# A lower bound from separate bonds, with squares for the couplings between them: two C–C σ bonds and one lone pair of the molecule CC(O)(Cl)CF

The molecule C₃H₆ClFO (SMILES CC(O)(Cl)CF, with its heavy atoms numbered from the left). Bond lengths in Å: C1–C2 1.52; C2–C5 1.53. We keep 6 electrons in 5 atom-centred combinations of RHF/6-31G orbitals, and freeze the other 52. They are 1 = sp(C2→C5), 2 = sp(C5→C2), 3 = p(O), 4 = sp(C1→C2), 5 = sp(C2→C1). Only the Coulomb integrals (pp|qq) and the larger exchange integrals (pq|pq) are kept, and the mean field of the others is included in h. Off-diagonal elements of h that are smaller than 20 millihartree are dropped.

H = Σ h_pq E_pq + ½ Σ (pq|rs) (E_pq E_rs − δ_qr E_ps), where E_pq = a†_p↑ a_q↑ + a†_p↓ a_q↓. It is defined by these rounded integrals, in units of 10 millihartree, with h_pq = h_qp and (pq|rs) = (qp|rs) = (rs|pq). Any others are zero.
h11 = −272, h22 = −211, h33 = −246, h44 = −206, h55 = −271, h12 = −43, h14 = −5, h15 = −6, h24 = −6, h25 = −5, h35 = −7, h45 = −44
(11|11) = 82, (11|22) = 49, (11|33) = 33, (11|44) = 36, (11|55) = 65, (22|22) = 79, (22|33) = 24, (22|44) = 25, (22|55) = 36, (33|33) = 76, (33|44) = 24, (33|55) = 33, (44|44) = 77, (44|55) = 49, (55|55) = 83
(15|15) = 6

Proved bounds are rounded outwards, the gaps between them come from the printed numbers, and a number after “at most” is rounded up. Means, estimates and other approximate numbers below are rounded one at a time, so a list of them can miss its exact total in the last digit, and one that shows as zero may just be small. The bounds and gains that are used to compare choices come from unrounded coefficients, so a proof with rounded ones can differ from them. Choices that are combined are tuned again together, so their gains do not simply add.

The aim is to bound the lowest energy E of 6 electrons from below, while solving nothing larger than two orbitals. Write E12 for E_pq with p = 1 and q = 2, n1 = E11, T12 = E12 + E21, d1 = n1 (n1 − 1)/2 for double occupation, and |X|² = X†X.

An exchange integral K = (pq|pq) contributes −½ K n_p n_q − 2K S_p·S_q + K P_pq to H, where S_p is the spin in orbital p and P_pq = (E_pq² + E_qp²)/2 moves a pair. Between fragments, count its first term as part of the Coulomb repulsion.

## Choosing the fragments

Keep together pairs of orbitals that form bonds in the Hartree–Fock state, and give each fragment the number of electrons that it has there, rounded:
A: orbitals 1 and 2, joined by h12 = −43, with two electrons
B: orbital 3, with two electrons
C: orbitals 4 and 5, joined by h45 = −44, with two electrons
Solving each bond in the mean field of the rest gives occupations near m = (1, 1, 2, 0.9, 1.1). The potential that these put on each orbital from the other fragments is (166.6, 110.1, 114.9, 109, 164). Measure each fragment's excess of electrons Q, and each bond's dipole D, from them:
QA = n1 + n2 − 2, QB = n3 − 2, QC = n4 + n5 − 2
DA = (n1 − n2)/2, DC = (n4 − n5)/2 + 0.1

Then, with the mean field's double counting as the constant,
H = −392.5 + HA + HB + HC + W − 5 T14 − 6 T15 − 6 T24 − 5 T25 − 7 T35 − 12 S1·S5 + 6 P15
HA = −105.4 n1 − 100.9 n2 + 82 d1 + 79 d2 + 49 n1 n2 − 43 T12
HB = −131.1 n3 + 76 d3
HC = −97 n4 − 107 n5 + 77 d4 + 83 d5 + 49 n4 n5 − 44 T45
W = 28.5 QA QB + 39.75 QA QC − 18.5 QA DC + 28.5 QB QC + 9 QB DA − 9 QB DC + 18.5 QC DA − 15 DA DC

## A trial state

Each bond's lowest singlet comes from a 3 × 3 matrix. With the electrons created in the order of their orbitals, up before down, the fragments' states are close to
φA = 43|20⟩ + 50|↑↓⟩ − 50|↓↑⟩ + 40|02⟩, with ⟨HA⟩ ≈ −229.01 and ⟨DA²⟩ ≈ 0.41
φB = |2⟩, with ⟨HB⟩ ≈ −186.20
φC = 39|20⟩ + 50|↑↓⟩ − 50|↓↑⟩ + 45|02⟩, with ⟨HC⟩ ≈ −229.05 and ⟨DC²⟩ ≈ 0.41
From the unrounded means, their product Φ has an energy of about −1036.78. Mixing in a little of what the couplings do to it, in amounts that are tuned numerically with the whole of H, gives
ψ = (1 + 0.07 DA DC + 0.02 E14 + 0.02 E15 + 0.02 E24 + 0.02 E25 + 0.02 E41 + 0.02 E42 − 0.02 E43 + 0.02 E52 + 0.06 E53) Φ
and summing exactly over its determinants shows that E ≤ −1037.50.

## A first bound

Each T lies between −2 and 2, so the hops between fragments contribute at least −58. Each P_pq − 2 S_p·S_q is at least −1, as its two parts act on different occupations, so the exchange contributes at least −6. W has only cross terms, and since 2xy ≥ −x² − y², it becomes a sum of squares once enough of each Q² and D² is added. What is added is subtracted from that fragment's Hamiltonian. The amounts are tuned numerically. A Q² costs nothing so long as the fragment still prefers its own number of electrons, but a D² costs its mean value, so the tuning keeps those small.

Completing squares exactly, with the last Q eliminated, confirms that
W + 51 QA² + 0.1 QB² + 51 QC² + 10.3 DA² + 10.3 DC² ≥ 0.
Subtract from each fragment's Hamiltonian all the terms that were added for it to complete squares, and also μQ, with μ = −14, which changes nothing as the Q add up to zero. Its lowest levels with each number of electrons, rounded down, are then these.

| fragment | 0 | 1 | 2 | 3 | 4 |
| --- | --- | --- | --- | --- | --- |
| A | −232.00 | −213.79 | −233.40 | −213.54 | −231.60 |
| B | −28.40 | −145.20 | −186.20 | none | none |
| C | −232.11 | −213.86 | −233.47 | −211.69 | −228.11 |

Adding the lowest of each gives E ≥ −392.5 − 58 − 6 − 233.4 − 186.2 − 233.47 = −1109.57.

The lower bound is at most 72.07 below the upper bound. Evaluating each nonnegative part in ψ shows where that slack lies.

| part | slack |
| --- | --- |
| the bound on the hops | 56.90 |
| the bound on the exchange | 6.00 |
| the quadratic form | 8.25 |
| fragment A, above its lowest level | 0.27 |
| fragment B, above its lowest level | 0.25 |
| fragment C, above its lowest level | 0.39 |
| rounding of the total and of the rows above | 0.01 |

## What to improve

The couplings lower the energy from Φ to ψ by only about 0.72, as they act at second order, while this bound pays for them at first order. The cure is to use squares whose large part gives zero on Φ.

For the hops, it may help to use each bond's bonding and antibonding orbitals, which are nearly full and nearly empty unless the bond is stretched. Name them after the bond, with a star for antibonding. Before normalizing, simple ones are
A = (1, 1) and A* = (1, −1) on orbitals 1 and 2, with ⟨nA*⟩ ≈ 0.02 in φA
C = (1, 1) and C* = (1, −1) on orbitals 4 and 5, with ⟨nC*⟩ ≈ 0.02 in φC
Between the normalized orbitals, the hops are
−11 T(A, C) + T(A*, C*) − (7/√2) T(3, C) + (7/√2) T(3, C*)

With the best coefficients, better squares would gain this much (computed, not proved).

| better squares for | gain |
| --- | --- |
| the hops as they stand | 34.81 |
| the hops in terms of bonding and antibonding orbitals | 56.34 |
| the exchange | 4.76 |
| the dipoles | 8.16 |

Combined with the exchange and the dipoles, the two ways of treating the hops would gain about 51.68 and 70.18 in all, when tuned together. Treat the hops in terms of bonding and antibonding orbitals, the exchange and the dipoles.

Besides rounding, two things can make a proof fall short: its tuning leaves safety margins, and it doesn't split a coupling between two fragments if either unrounded part would be under a fifth of it.

## Squares for the hops that Pauli's principle blocks

A hop τ T between two nearly full orbitals p and q can hardly act. Summing over spin, |α a_p† − τ a_q†|²/α = τ T_pq + α (2 − n_p) + (τ²/α)(2 − n_q), in which both new terms nearly vanish on Φ. Between two nearly empty orbitals, use |α a_p + τ a_q|²/α in the same way. With α tuned, and rounding up,
−11 T(A, C) + 8.35(2 − nA) + 14.5(2 − nC) ≥ 0
T(A*, C*) + 0.91 nA* + 1.1 nC* ≥ 0
−(7/√2) T(3, C) + 7.75(2 − n3) + 3.17(2 − nC) ≥ 0

## Squares for the charge transfer

Let [Q > 0] and [Q < 0] project on too many and too few electrons in the fragment of orbital p. Removing an electron from p either starts from Q > 0 or ends at Q < 0, so, summing over spin,
|α a_p [Q > 0] + τ a_q|²/α + |α′ a_p† [Q < 0] − τ a_q†|²/α′ = τ T_pq + α n_p [Q > 0] + (τ²/α) n_q + α′ (2 − n_p) [Q < 0] + (τ²/α′)(2 − n_q).
The terms with α and α′ act only on ionized fragments, whose levels have room to come down. A hop's coefficient can be split into a part τ for each of its ends, to use the room in both fragments. With tuned values, and rounding up,
(4/√2) T(3, C*) + 36(2 − n3) [QB < 0] + 0.23(2 − nC*) ≥ 0
(3/√2) T(3, C*) + 31 nC* [QC > 0] + 0.15 n3 + 13(2 − nC*) [QC < 0] + 0.35(2 − n3) ≥ 0

## Squares for the exchange

The spin S_p of one orbital in a bond turns the bond's singlet into its triplet. So does the anti-Hermitian spin current S_pq − S_qp, where S_pq = ½ a_p† σ a_q with σ the Pauli matrices. A combination Y of the two annihilates the singlet if, apart from its sign, the current's coefficient is the covalent amplitude divided by the sum of the ionic ones. Rounding that gives
Y1 = S1 − 0.6(S12 − S21)

For a spin S_r in another fragment, summing over components, |α Y_p + ½ τ S_r|²/α = τ S_p·S_r + α |Y_p|² + (τ²/4α) S_r², and α can grow until an excited level of p's fragment comes down to its ground state. With tuned values, and rounding up,
−12 S1·S5 + 48|Y1|² + 0.75 S5² ≥ 0

Removing a pair from orbital p, with b_p = a_p↓ a_p↑, either starts from Q > 0 in its fragment or ends at Q < −1. With brackets for the projectors on these, and e_p = 1 − n_p + d_p for an empty orbital, the squares |α b_p [Q > 0] + τ b_q|²/α + |α′ b_p† [Q < −1] + τ b_q†|²/α′ give, after rounding up,
6 P15 + 39 d1 [QA > 0] + 0.93 d5 + 74 e1 [QA < −1] + 0.49 e5 ≥ 0

## Squares for the dispersion

Give half of each product of two dipoles to each of its bonds. The terms of W with a dipole are then Σ D V, where the fields are
VA = 9 QB + 18.5 QC − 7.5 DC
VC = −18.5 QA − 9 QB − 7.5 DA
D doesn't vanish on a bond's state φ, but the anti-Hermitian current E_pq − E_qp excites φ in nearly the same way. So R = D + y (E_pq − E_qp) nearly annihilates it, when y minimizes the length of Rφ:
RA = DA − 0.41(E12 − E21), with ⟨|RA|²⟩ ≈ 0.001 in φA
RC = DC − 0.42(E45 − E54), with ⟨|RC|²⟩ ≈ 0.002 in φC
The current drops out of the cross term of the square w |R + V/2w|² = w |R|² + D V + V²/4w, because it commutes with V. That replaces D V by −V²/4w, a polarization energy, and subtracts w |R|² from the bond's Hamiltonian. So w can grow until that brings one of the bond's other levels down to φ. Tuning all the coefficients together gives w = 32.6 for A and w = 31.1 for C. What is left of W is its terms with two Q, which we call W′.

## The improved bound

Completing squares exactly, with the last Q eliminated, confirms that
W′ − VA²/130.4 − VC²/124.4 + 30.7 QA² + 3.3 QB² + 30.7 QC² + 0.7 DA² + 0.6 DC² ≥ 0.
Subtract from each fragment's Hamiltonian all the terms that were added for it to complete squares, and also μQ, with μ = −7, which changes nothing as the Q add up to zero. Its lowest levels with each number of electrons, rounded down, are then these.

| fragment | 0 | 1 | 2 | 3 | 4 |
| --- | --- | --- | --- | --- | --- |
| A | −227.50 | −219.13 | −229.56 | −228.54 | −205.22 |
| B | −115.40 | −185.65 | −186.50 | none | none |
| C | −199.41 | −229.09 | −230.89 | −229.53 | −226.25 |

Adding the lowest of each gives E ≥ −392.5 − 229.56 − 186.5 − 230.89 = −1039.45.

The lower bound is at most 1.95 below the upper bound. Evaluating each nonnegative part in ψ shows where that slack lies.

| part | slack |
| --- | --- |
| the squares for T(A, C) | 0.37 |
| the squares for T(A*, C*) | 0.04 |
| the squares for T(3, C) | 0.13 |
| the squares for T(3, C*) | 0.09 |
| the squares for S1·S5 | 0.33 |
| the squares for P15 | 0.31 |
| the square with RA | 0.08 |
| the square with RC | 0.11 |
| the quadratic form | 0.20 |
| fragment A, above its lowest level | 0.10 |
| fragment B, above its lowest level | 0.01 |
| fragment C, above its lowest level | 0.16 |
| rounding of the total and of the rows above | 0.02 |

## Result

So −1039.45 ≤ E ≤ −1037.50 is proved for this Hamiltonian. The window is 1.95 wide (about 20 millihartree). Diagonalizing in floating point gives E ≈ −1037.61, which isn't part of the proof.

# The same method for two C–C σ bonds and one lone pair of the molecule CC(O)(Cl)CF with its C1–C2 bond stretched to 1.80 Å

The molecule C₃H₆ClFO (SMILES CC(O)(Cl)CF, with its heavy atoms numbered from the left), with its C1–C2 bond stretched from 1.52 to 1.80 Å. Bond lengths in Å: C2–C5 1.53. We keep 6 electrons in 5 atom-centred combinations of RHF/6-31G orbitals, and freeze the other 52. They are 1 = sp(C2→C5), 2 = sp(C5→C2), 3 = p(O), 4 = sp(C1→C2), 5 = sp(C2→C1). Only the Coulomb integrals (pp|qq) and the larger exchange integrals (pq|pq) are kept, and the mean field of the others is included in h. Off-diagonal elements of h that are smaller than 20 millihartree are dropped.

H = Σ h_pq E_pq + ½ Σ (pq|rs) (E_pq E_rs − δ_qr E_ps), where E_pq = a†_p↑ a_q↑ + a†_p↓ a_q↓. It is defined by these rounded integrals, in units of 10 millihartree, with h_pq = h_qp and (pq|rs) = (qp|rs) = (rs|pq). Any others are zero.
h11 = −266, h22 = −208, h33 = −244, h44 = −187, h55 = −261, h12 = −43, h14 = −4, h15 = −7, h24 = −5, h25 = −4, h35 = −7, h45 = −28
(11|11) = 82, (11|22) = 49, (11|33) = 33, (11|44) = 31, (11|55) = 62, (22|22) = 79, (22|33) = 24, (22|44) = 23, (22|55) = 35, (33|33) = 76, (33|44) = 22, (33|55) = 33, (44|44) = 70, (44|55) = 42, (55|55) = 77
(15|15) = 6

The aim is to bound the lowest energy E of 6 electrons from below, while solving nothing larger than two orbitals.

## Choosing the fragments

Keep together pairs of orbitals that form bonds in the Hartree–Fock state, and give each fragment the number of electrons that it has there, rounded:
A: orbitals 1 and 2, joined by h12 = −43, with two electrons
B: orbital 3, with two electrons
C: orbitals 4 and 5, joined by h45 = −28, with two electrons
Solving each bond in the mean field of the rest gives occupations near m = (1, 1, 2, 0.9, 1.1). The potential that these put on each orbital from the other fragments is (158.8, 107.2, 113.1, 98, 160). Measure each fragment's excess of electrons Q, and each bond's dipole D, from them:
QA = n1 + n2 − 2, QB = n3 − 2, QC = n4 + n5 − 2
DA = (n1 − n2)/2, DC = (n4 − n5)/2 + 0.1

Then, with the mean field's double counting as the constant,
H = −378.2 + HA + HB + HC + W − 4 T14 − 7 T15 − 5 T24 − 4 T25 − 7 T35 − 12 S1·S5 + 6 P15
HA = −107.2 n1 − 100.8 n2 + 82 d1 + 79 d2 + 49 n1 n2 − 43 T12
HB = −130.9 n3 + 76 d3
HC = −89 n4 − 101 n5 + 70 d4 + 77 d5 + 42 n4 n5 − 28 T45
W = 28.5 QA QB + 37 QA QC − 20 QA DC + 27.5 QB QC + 9 QB DA − 11 QB DC + 16 QC DA − 16 DA DC

## A trial state

Each bond's lowest singlet comes from a 3 × 3 matrix. With the electrons created in the order of their orbitals, up before down, the fragments' states are close to
φA = 44|20⟩ + 50|↑↓⟩ − 50|↓↑⟩ + 40|02⟩, with ⟨HA⟩ ≈ −230.77 and ⟨DA²⟩ ≈ 0.41
φB = |2⟩, with ⟨HB⟩ ≈ −185.80
φC = 34|20⟩ + 50|↑↓⟩ − 50|↓↑⟩ + 42|02⟩, with ⟨HC⟩ ≈ −190.78 and ⟨DC²⟩ ≈ 0.36
From the unrounded means, their product Φ has an energy of about −985.56. Mixing in a little of what the couplings do to it, in amounts that are tuned numerically with the whole of H, gives
ψ = (1 + 0.08 DA DC + 0.02 E14 + 0.03 E15 + 0.02 E41 + 0.02 E42 − 0.02 E43 + 0.03 E51 + 0.03 E52 + 0.08 E53) Φ
and summing exactly over its determinants shows that E ≤ −986.50.

## A first bound

Each T lies between −2 and 2, so the hops between fragments contribute at least −54. Each P_pq − 2 S_p·S_q is at least −1, as its two parts act on different occupations, so the exchange contributes at least −6.

Completing squares exactly, with the last Q eliminated, confirms that
W + 50.3 QA² + 38 QB² + 40.3 QC² + 10.4 DA² + 11.8 DC² ≥ 0.
Subtract from each fragment's Hamiltonian all the terms that were added for it to complete squares, and also μQ, with μ = −16, which changes nothing as the Q add up to zero. Its lowest levels with each number of electrons, rounded down, are then these.

| fragment | 0 | 1 | 2 | 3 | 4 |
| --- | --- | --- | --- | --- | --- |
| A | −233.20 | −216.02 | −235.21 | −213.44 | −228.20 |
| B | −184.00 | −184.90 | −185.80 | none | none |
| C | −193.32 | −182.78 | −195.37 | −182.90 | −194.32 |

Adding the lowest of each gives E ≥ −378.2 − 54 − 6 − 235.21 − 185.8 − 195.37 = −1054.58.

The lower bound is at most 68.08 below the upper bound.

| part | slack |
| --- | --- |
| the bound on the hops | 52.56 |
| the bound on the exchange | 6.00 |
| the quadratic form | 8.74 |
| fragment A, above its lowest level | 0.25 |
| fragment B, above its lowest level | 0.01 |
| fragment C, above its lowest level | 0.51 |
| rounding of the total and of the rows above | 0.01 |

## What to improve

The couplings lower the energy from Φ to ψ by only about 0.94, as they act at second order, while this bound pays for them at first order.

For the hops, it may help to use each bond's bonding and antibonding orbitals, which are nearly full and nearly empty unless the bond is stretched. Before normalizing, simple ones are
A = (1, 1) and A* = (1, −1) on orbitals 1 and 2, with ⟨nA*⟩ ≈ 0.02 in φA
C = (1, 1) and C* = (1, −1) on orbitals 4 and 5, with ⟨nC*⟩ ≈ 0.04 in φC
Between the normalized orbitals, the hops are
−10 T(A, C) + T(A, C*) − T(A*, C) + 2 T(A*, C*) − (7/√2) T(3, C) + (7/√2) T(3, C*)

With the best coefficients, better squares would gain this much (computed, not proved).

| better squares for | gain |
| --- | --- |
| the hops as they stand | 30.83 |
| the hops in terms of bonding and antibonding orbitals | 51.10 |
| the exchange | 4.67 |
| the dipoles | 8.39 |

Combined with the exchange and the dipoles, the two ways of treating the hops would gain about 47.47 and 64.88 in all, when tuned together. Treat the hops in terms of bonding and antibonding orbitals, the exchange and the dipoles.

## Squares for the hops that Pauli's principle blocks

With α tuned, and rounding up,
−10 T(A, C) + 12.7(2 − nA) + 7.88(2 − nC) ≥ 0
2 T(A*, C*) + 2.25 nA* + 1.78 nC* ≥ 0
−(7/√2) T(3, C) + 9.13(2 − n3) + 2.69(2 − nC) ≥ 0

## Squares for the charge transfer

With tuned values, and rounding up,
T(A, C*) + 1.4 nA [QA > 0] + 0.72 nC* + 19(2 − nA) [QA < 0] + 0.06(2 − nC*) ≥ 0
−T(A*, C) + 2.2 nC [QC > 0] + 0.46 nA* + 24(2 − nC) [QC < 0] + 0.05(2 − nA*) ≥ 0
(7/√2) T(3, C*) + 41(2 − n3) [QB < 0] + 0.6(2 − nC*) ≥ 0

## Squares for the exchange

The spin S_p of one orbital in a bond turns the bond's singlet into its triplet. So does the anti-Hermitian spin current S_pq − S_qp, where S_pq = ½ a_p† σ a_q with σ the Pauli matrices. A combination Y of the two annihilates the singlet if, apart from its sign, the current's coefficient is the covalent amplitude divided by the sum of the ionic ones. Rounding that gives
Y1 = S1 − 0.6(S12 − S21)

With tuned values, and rounding up,
−12 S1·S5 + 36|Y1|² + S5² ≥ 0

Removing a pair from orbital p, with b_p = a_p↓ a_p↑, either starts from Q > 0 in its fragment or ends at Q < −1. With brackets for the projectors on these, and e_p = 1 − n_p + d_p for an empty orbital, the squares |α b_p [Q > 0] + τ b_q|²/α + |α′ b_p† [Q < −1] + τ b_q†|²/α′ give
6 P15 + 24 d1 [QA > 0] + 1.5 d5 + 56 e1 [QA < −1] + 0.65 e5 ≥ 0

## Squares for the dispersion

The terms of W with a dipole are then Σ D V, where the fields are
VA = 9 QB + 16 QC − 8 DC
VC = −20 QA − 11 QB − 8 DA
D doesn't vanish on a bond's state φ, but the anti-Hermitian current E_pq − E_qp excites φ in nearly the same way. So R = D + y (E_pq − E_qp) nearly annihilates it, when y minimizes the length of Rφ:
RA = DA − 0.42(E12 − E21), with ⟨|RA|²⟩ ≈ 0.002 in φA
RC = DC − 0.38(E45 − E54), with ⟨|RC|²⟩ ≈ 0.001 in φC
Tuning all the coefficients together gives w = 25 for A and w = 31 for C.

## The improved bound

Completing squares exactly, with the last Q eliminated, confirms that
W′ − VA²/100 − VC²/124 + 28.2 QA² + 5 QB² + 27.2 QC² + 0.8 DA² + DC² ≥ 0.
Subtract from each fragment's Hamiltonian all the terms that were added for it to complete squares, and also μQ, with μ = 1, which changes nothing as the Q add up to zero. Its lowest levels with each number of electrons, rounded down, are then these.

| fragment | 0 | 1 | 2 | 3 | 4 |
| --- | --- | --- | --- | --- | --- |
| A | −230.30 | −230.99 | −231.73 | −230.65 | −206.02 |
| B | −118.26 | −185.03 | −185.80 | none | none |
| C | −178.23 | −192.27 | −194.10 | −193.41 | −187.02 |

Adding the lowest of each gives E ≥ −378.2 − 231.73 − 185.8 − 194.1 = −989.83.

The lower bound is at most 3.33 below the upper bound.

| part | slack |
| --- | --- |
| the squares for T(A, C) | 0.54 |
| the squares for T(A, C*) | 0.13 |
| the squares for T(A*, C) | 0.08 |
| the squares for T(A*, C*) | 0.12 |
| the squares for T(3, C) | 0.23 |
| the squares for T(3, C*) | 0.23 |
| the squares for S1·S5 | 0.48 |
| the squares for P15 | 0.45 |
| the square with RA | 0.13 |
| the square with RC | 0.11 |
| the quadratic form | 0.30 |
| fragment A, above its lowest level | 0.28 |
| fragment B, above its lowest level | 0.01 |
| fragment C, above its lowest level | 0.24 |

## Result

So −989.83 ≤ E ≤ −986.50 is proved for this Hamiltonian. The window is 3.33 wide (about 33 millihartree). Diagonalizing in floating point gives E ≈ −986.66, which isn't part of the proof.

# The same method for two C–C σ bonds and one lone pair of the molecule CC(O)(Cl)CF with its C1–C2 bond stretched to 2.60 Å

The molecule C₃H₆ClFO (SMILES CC(O)(Cl)CF, with its heavy atoms numbered from the left), with its C1–C2 bond stretched from 1.52 to 2.60 Å. Bond lengths in Å: C2–C5 1.53. We keep 6 electrons in 5 atom-centred combinations of RHF/6-31G orbitals, and freeze the other 52. They are 1 = sp(C2→C5), 2 = sp(C5→C2), 3 = p(O), 4 = sp(C1→C2), 5 = sp(C2→C1). Only the Coulomb integrals (pp|qq) and the larger exchange integrals (pq|pq) are kept, and the mean field of the others is included in h. Off-diagonal elements of h that are smaller than 20 millihartree are dropped.

H = Σ h_pq E_pq + ½ Σ (pq|rs) (E_pq E_rs − δ_qr E_ps), where E_pq = a†_p↑ a_q↑ + a†_p↓ a_q↓. It is defined by these rounded integrals, in units of 10 millihartree, with h_pq = h_qp and (pq|rs) = (qp|rs) = (rs|pq). Any others are zero.
h11 = −256, h22 = −203, h33 = −240, h44 = −148, h55 = −240, h12 = −43, h15 = −8, h24 = −2, h25 = −5, h35 = −6, h45 = −11
(11|11) = 82, (11|22) = 49, (11|33) = 33, (11|44) = 23, (11|55) = 57, (22|22) = 79, (22|33) = 24, (22|44) = 18, (22|55) = 33, (33|33) = 76, (33|44) = 18, (33|55) = 31, (44|44) = 57, (44|55) = 29, (55|55) = 68
(15|15) = 5

The aim is to bound the lowest energy E of 6 electrons from below, while solving nothing larger than two orbitals.

## Choosing the fragments

Keep together pairs of orbitals that form bonds in the Hartree–Fock state, and give each fragment the number of electrons that it has there, rounded:
A: orbitals 1 and 2, joined by h12 = −43, with two electrons
B: orbital 3, with two electrons
C: orbitals 4 and 5, joined by h45 = −11, with two electrons
Solving each bond in the mean field of the rest gives occupations near m = (1, 1, 2, 0.9, 1.1). The potential that these put on each orbital from the other fragments is (146.65, 100.5, 107.3, 77, 149.5). Measure each fragment's excess of electrons Q, and each bond's dipole D, from them:
QA = n1 + n2 − 2, QB = n3 − 2, QC = n4 + n5 − 2
DA = (n1 − n2)/2, DC = (n4 − n5)/2 + 0.1

Then, with the mean field's double counting as the constant,
H = −347.75 + HA + HB + HC + W − 8 T15 − 2 T24 − 5 T25 − 6 T35 − 10 S1·S5 + 5 P15
HA = −109.35 n1 − 102.5 n2 + 82 d1 + 79 d2 + 49 n1 n2 − 43 T12
HB = −132.7 n3 + 76 d3
HC = −71 n4 − 90.5 n5 + 57 d4 + 68 d5 + 29 n4 n5 − 11 T45
W = 28.5 QA QB + 32.125 QA QC − 23.25 QA DC + 24.5 QB QC + 9 QB DA − 13 QB DC + 13.25 QC DA − 16.5 DA DC

## A trial state

Each bond's lowest singlet comes from a 3 × 3 matrix. With the electrons created in the order of their orbitals, up before down, the fragments' states are close to
φA = 44|20⟩ + 50|↑↓⟩ − 50|↓↑⟩ + 40|02⟩, with ⟨HA⟩ ≈ −234.64 and ⟨DA²⟩ ≈ 0.41
φB = |2⟩, with ⟨HB⟩ ≈ −189.40
φC = 19|20⟩ + 50|↑↓⟩ − 50|↓↑⟩ + 35|02⟩, with ⟨HC⟩ ≈ −144.31 and ⟨DC²⟩ ≈ 0.22
From the unrounded means, their product Φ has an energy of about −916.08. Mixing in a little of what the couplings do to it, in amounts that are tuned numerically with the whole of H, gives
ψ = (1 + 0.1 DA DC + 0.02 E15 + 0.02 E42 + 0.11 E51 + 0.08 E52 + 0.12 E53) Φ
and summing exactly over its determinants shows that E ≤ −917.86.

## A first bound

Each T lies between −2 and 2, so the hops between fragments contribute at least −42. Each P_pq − 2 S_p·S_q is at least −1, as its two parts act on different occupations, so the exchange contributes at least −5.

Completing squares exactly, with the last Q eliminated, confirms that
W + 49.1 QA² + 35.8 QB² + 26.5 QC² + 9.7 DA² + 15.1 DC² ≥ 0.
Subtract from each fragment's Hamiltonian all the terms that were added for it to complete squares, and also μQ, with μ = −20, which changes nothing as the Q add up to zero. Its lowest levels with each number of electrons, rounded down, are then these.

| fragment | 0 | 1 | 2 | 3 | 4 |
| --- | --- | --- | --- | --- | --- |
| A | −236.40 | −220.59 | −238.77 | −213.85 | −223.10 |
| B | −183.20 | −188.50 | −189.40 | none | none |
| C | −146.16 | −144.93 | −148.44 | −143.52 | −148.16 |

Adding the lowest of each gives E ≥ −347.75 − 42 − 5 − 238.77 − 189.4 − 148.44 = −971.36.

The lower bound is at most 53.50 below the upper bound.

| part | slack |
| --- | --- |
| the bound on the hops | 39.12 |
| the bound on the exchange | 5.01 |
| the quadratic form | 7.98 |
| fragment A, above its lowest level | 0.43 |
| fragment B, above its lowest level | 0.01 |
| fragment C, above its lowest level | 0.94 |
| rounding of the total and of the rows above | 0.01 |

## What to improve

The couplings lower the energy from Φ to ψ by only about 1.78, as they act at second order, while this bound pays for them at first order.

For the hops, it may help to use each bond's bonding and antibonding orbitals, which are nearly full and nearly empty unless the bond is stretched. Before normalizing, simple ones are
A = (1, 1) and A* = (1, −1) on orbitals 1 and 2, with ⟨nA*⟩ ≈ 0.02 in φA
C = (3, 4) and C* = (4, −3) on orbitals 4 and 5, with ⟨nC*⟩ ≈ 0.18 in φC
Between the normalized orbitals, the hops are
−(58/√50) T(A, C) + (31/√50) T(A, C*) − (6/√50) T(A*, C) + (17/√50) T(A*, C*) − 4.8 T(3, C) + 3.6 T(3, C*)

With the best coefficients, better squares would gain this much (computed, not proved).

| better squares for | gain |
| --- | --- |
| the hops as they stand | 24.60 |
| the hops in terms of bonding and antibonding orbitals | 36.28 |
| the exchange | 4.00 |
| the dipoles | 7.08 |

Combined with the exchange and the dipoles, the two ways of treating the hops would gain about 37.50 and 46.93 in all, when tuned together. Treat the hops in terms of bonding and antibonding orbitals, the exchange and the dipoles.

## Squares for the hops that Pauli's principle blocks

With α tuned, and rounding up,
−(58/√50) T(A, C) + 16.2(2 − nA) + 4.16(2 − nC) ≥ 0
(17/√50) T(A*, C*) + 5.4 nA* + 1.08 nC* ≥ 0
−4.8 T(3, C) + 14.8(2 − n3) + 1.56(2 − nC) ≥ 0

Bond C doesn't fit that premise well: 2 − nC and nC* both have a mean of about 0.18 in Φ, so its terms don't nearly vanish, and its squares, though still valid, can leave more slack.

## Squares for the charge transfer

With tuned values, and rounding up,
(31/√50) T(A, C*) + 11.3 nA [QA > 0] + 1.71 nC* + 21(2 − nA) [QA < 0] + 0.92(2 − nC*) ≥ 0
−(6/√50) T(A*, C) + 0.76 nC [QC > 0] + 0.95 nA* + 6.5(2 − nC) [QC < 0] + 0.12(2 − nA*) ≥ 0
3.6 T(3, C*) + 21(2 − n3) [QB < 0] + 0.62(2 − nC*) ≥ 0

## Squares for the exchange

The spin S_p of one orbital in a bond turns the bond's singlet into its triplet. So does the anti-Hermitian spin current S_pq − S_qp, where S_pq = ½ a_p† σ a_q with σ the Pauli matrices. A combination Y of the two annihilates the singlet if, apart from its sign, the current's coefficient is the covalent amplitude divided by the sum of the ionic ones. Rounding that gives
Y1 = S1 − 0.6(S12 − S21)

With tuned values, and rounding up,
−10 S1·S5 + 17|Y1|² + 1.48 S5² ≥ 0

Removing a pair from orbital p, with b_p = a_p↓ a_p↑, either starts from Q > 0 in its fragment or ends at Q < −1. With brackets for the projectors on these, and e_p = 1 − n_p + d_p for an empty orbital, the squares |α b_p [Q > 0] + τ b_q|²/α + |α′ b_p† [Q < −1] + τ b_q†|²/α′ give
5 P15 + 15.3 d1 [QA > 0] + 1.64 d5 + 33 e1 [QA < −1] + 0.76 e5 ≥ 0

## Squares for the dispersion

The terms of W with a dipole are then Σ D V, where the fields are
VA = 9 QB + 13.25 QC − 8.25 DC
VC = −23.25 QA − 13 QB − 8.25 DA
D doesn't vanish on a bond's state φ, but the anti-Hermitian current E_pq − E_qp excites φ in nearly the same way. So R = D + y (E_pq − E_qp) nearly annihilates it, when y minimizes the length of Rφ:
RA = DA − 0.42(E12 − E21), with ⟨|RA|²⟩ ≈ 0.002 in φA
RC = DC − 0.26(E45 − E54), with ⟨|RC|²⟩ ≈ 0.009 in φC
Tuning all the coefficients together gives w = 21.4 for A and w = 22 for C.

## The improved bound

Completing squares exactly, with the last Q eliminated, confirms that
W′ − VA²/85.6 − VC²/88 + 25.1 QA² + 7.2 QB² + 21 QC² + 2 DA² + 1.9 DC² ≥ 0.
Subtract from each fragment's Hamiltonian all the terms that were added for it to complete squares, and also μQ, with μ = −12.6, which changes nothing as the Q add up to zero. Its lowest levels with each number of electrons, rounded down, are then these.

| fragment | 0 | 1 | 2 | 3 | 4 |
| --- | --- | --- | --- | --- | --- |
| A | −233.24 | −234.22 | −236.36 | −235.70 | −192.50 |
| B | −125.60 | −188.30 | −189.40 | none | none |
| C | −137.72 | −150.80 | −151.18 | −150.81 | −149.78 |

Adding the lowest of each gives E ≥ −347.75 − 236.36 − 189.4 − 151.18 = −924.69.

The lower bound is at most 6.83 below the upper bound.

| part | slack |
| --- | --- |
| the squares for T(A, C) | 0.76 |
| the squares for T(A, C*) | 1.08 |
| the squares for T(A*, C) | 0.25 |
| the squares for T(A*, C*) | 0.30 |
| the squares for T(3, C) | 0.22 |
| the squares for T(3, C*) | 0.38 |
| the squares for S1·S5 | 0.87 |
| the squares for P15 | 0.38 |
| the square with RA | 0.15 |
| the square with RC | 0.40 |
| the quadratic form | 0.83 |
| fragment A, above its lowest level | 0.41 |
| fragment B, above its lowest level | 0.01 |
| fragment C, above its lowest level | 0.77 |
| rounding of the total and of the rows above | 0.02 |

## Result

So −924.69 ≤ E ≤ −917.86 is proved for this Hamiltonian. The window is 6.83 wide (about 68 millihartree). Diagonalizing in floating point gives E ≈ −918.01, which isn't part of the proof.